Slowest relaxation of a stirred mixture of 4 species

N particles react by
2A ⇌ A + B, k = 1 forward, 2 back
2A ⇌ 2B, k = 1 forward, 4 back
A + B ⇌ 2B, k = 1 forward, 2 back
A + C ⇌ B + C, k = 1 forward, 2 back
A + C ⇌ B + D, k = 1 forward, 1 back
A + D ⇌ B + C, k = 1 forward, 4 back
2C ⇌ C + D, k = 2 forward, 1 back
at rates k·nn′/N, or k·n(n − 1)/N for like reactants. Bound the master equation's least nonzero decay rate Δ, over all compositions, as N → ∞.

All bounds are rounded outwards (lower ones down, upper ones up). The percentage width comes from the printed bounds.

Write dp/dt = −Hp/N. Detailed balance holds at A:B:C:D = 2:1:1:2, so H is similar to a sum of positive terms hᵢⱼ, one for each pair of particles. It conserves n(C) + n(D). Two particles: H = [[4,−2,−8], [−2,3,−4], [−2,−1,12]] on AA,AB,BB; H = [[2,0,−2,−1], [0,1,−4,0], [−1,−1,6,0], [−1,0,0,1]] on AC,AD,BC,BD; H = [[4,−1], [−4,1]] on CC,CD; and H = 0 on any other pair. So a pair term has norm at most 13.773.

Upper bounds. The fractions obey a′ = −3a² + ab − 2ac − ad + 10b² + 6bc + bd, b′ = 3a² − ab + 2ac + ad − 10b² − 6bc − bd, c′ = −ac + ad − 4bc + bd − 2c² + cd, d′ = ac − ad + 4bc − bd + 2c² − cd. Near an equilibrium, linear observables are eigenfunctions up to an error of order 1/√N, so each nonzero eigenvalue x of the linearized dynamics is at least Δ. Among the species present, its matrix is minus the Jacobian. For absent species it is instead minus the rate matrix of one such particle in that background, which counts as lost when a reaction leaves two of them. A search for equilibria with low x gave these examples. By composition A:B:C:D,
0:0:0:1 has [[1,0,0,0], [0,1,0,0], [0,0,1,0], [0,0,0,0]], x(x − 1)³ = 0, so Δ ≤ 1.
2:1:0:0 has [[11,−22,0,0], [−11,22,0,0], [0,0,6,−3], [0,0,−6,3]]/3, x²(x − 3)(x − 11) = 0, so Δ ≤ 3.
0:0:1:2 has [[4,−8,0,0], [−4,8,0,0], [0,0,2,−1], [0,0,−2,1]]/3, x²(x − 1)(x − 4) = 0, so Δ ≤ 1.
2:1:6:12 has [[35,−70,−2,1], [−35,70,2,−1], [−6,12,18,−9], [6,−12,−18,9]]/21, x²(49x² − 308x + 309) = 0, so Δ ≤ (22 − 5√7)/7 ≤ 1.254.
2:1:1:2 has [[15,−30,−2,1], [−15,30,2,−1], [−1,2,8,−4], [1,−2,−8,4]]/6, x²(4x² − 38x + 59) = 0, so Δ ≤ (19 − 5√5)/4 ≤ 1.955.
2:1:2:4 has [[19,−38,−2,1], [−19,38,2,−1], [−2,4,10,−5], [2,−4,−10,5]]/9, x²(3x² − 24x + 31) = 0, so Δ ≤ (12 − √51)/3 ≤ 1.620.

Lower bounds. H² sums products of pair terms that coincide (≥ 0), share one particle (T) or are disjoint (R ≥ 0). If T + tR ≥ κH for n particles and some fixed t, averaging over the n-subsets of N particles gives T + tR(n − 3)/(N − 3) ≥ κH(N − 2)/(n − 2). For large N the left side is at most H², so Δ ≥ κ/(n − 2). For n = 3, κ is the least generalized eigenvalue away from the zero mode. On the classes of connected states on which H acts:
AAA,AAB,ABB,BBB: H = [[12,−4,−8,0], [−6,10,−8,−24], [−6,−4,18,−12], [0,−2,−2,36]], T = [[108,−44,−88,192], [−66,134,−72,−648], [−66,−36,230,−420], [24,−54,−70,876]], 5κ³ − 226κ² + 3017κ − 12336 = 0, κ = 8.317
AAC,AAD,ABC,ABD,BBC,BBD: H = [[8,0,−4,−1,−8,0], [0,6,−4,−2,0,−8], [−4,−2,11,0,−8,−2], [−2,−2,0,5,−8,−4], [−2,0,−2,−1,24,0], [0,−2,−1,−1,0,14]], T = [[48,6,−38,−2,−96,12], [12,18,−32,−8,48,−24], [−38,−16,97,15,−172,−28], [−4,−8,30,19,−160,−16], [−24,6,−43,−20,368,6], [6,−6,−14,−4,12,50]], 948κ⁵ − 29274κ⁴ + 293207κ³ − 1193687κ² + 2070242κ − 1276386 = 0, κ = 1.615
ACC,ACD,ADD,BCC,BCD,BDD: H = [[8,−1,0,−4,−1,0], [−4,4,0,−8,−2,−2], [0,0,2,0,−4,0], [−2,−1,0,16,−1,0], [−2,−1,−2,−4,8,0], [0,−1,0,0,0,2]], T = [[44,−4,2,−52,−7,2], [−16,15,0,−80,4,−6], [8,0,2,16,−12,0], [−26,−10,2,172,−16,2], [−14,2,−6,−64,31,0], [4,−3,0,8,0,2]], 25κ⁵ − 480κ⁴ + 2636κ³ − 4154κ² − 111κ + 788 = 0, κ = −0.3971
CCC,CCD,CDD: H = [[12,−2,0], [−12,6,−2], [0,−4,2]], T = [[108,−26,4], [−156,38,−6], [48,−12,2]], κ² − 10κ + 1 = 0, κ = 5 − 2√6
That proves nothing.
For n = 4, t = 1, κ is the least generalized eigenvalue away from the zero mode. On the classes of connected states on which H acts:
AAAA,AAAB,AABB,ABBB,BBBB: H = [[24,−6,−8,0,0], [−12,21,−12,−24,0], [−12,−9,28,−18,−48], [0,−6,−6,45,−24], [0,0,−2,−3,72]], T + R = [[528,−180,−224,288,384], [−360,606,−280,−1008,1152], [−336,−210,924,−804,−3648], [144,−252,−268,1806,−2256], [24,36,−152,−282,4368]], κ = 18.89
the 8 states connected to AAAC: κ = 4.667
the 9 states connected to AACC: κ = 2.343
the 8 states connected to ACCC: κ = −0.2765
CCCC,CCCD,CCDD,CDDD: H = [[24,−3,0,0], [−24,15,−4,0], [0,−12,8,−3], [0,0,−4,3]], T + R = [[528,−102,12,0], [−816,270,−72,12], [288,−216,84,−18], [0,48,−24,6]], (κ − 10)(κ² − 25κ + 6) = 0, κ = (25 − √601)/2
That proves nothing.

Lower bounds on Δ as n grows. Knabe's version uses only the n-particle gap ε and the pair term's norm, and the other columns are κ/(n − 2):
n | largest matrix | gap ε of H ≥ | Knabe (ε − 13.773)/(n − 2) | t = 0 | t = 1 | t = 100 | seconds
3 | 6 | 1.235 | none | fails (≈ −0.40) | fails (≈ −0.40) | fails (≈ −0.40) | 0.02
4 | 9 | 2.004 | none | fails (≈ −0.23) | fails (≈ −0.14) | 0.196 | 0.03
5 | 12 | 2.795 | none | fails (≈ −0.12) | 0.0136 | 0.288 | 0.05
7 | 20 | 4.342 | none | 0.0198 | 0.181 | 0.455 | 0.08
10 | 36 | 6.461 | none | 0.101 | 0.241 | 0.655 | 0.1
15 | 72 | 9.404 | none | 0.101 | 0.338 | 0.854 | 0.3
25 | 182 | 17 | 0.140 | 0.101 | 0.522 | 0.976 | 2

So 0.976 ≤ Δ ≤ 1, a width of 2.4% of the upper bound. A worst state (uncertified) at n = 25, t = 100 has mean composition ≈0:≈0:19:81%, against 0:0:33:67% for the nearest tied best equilibrium above.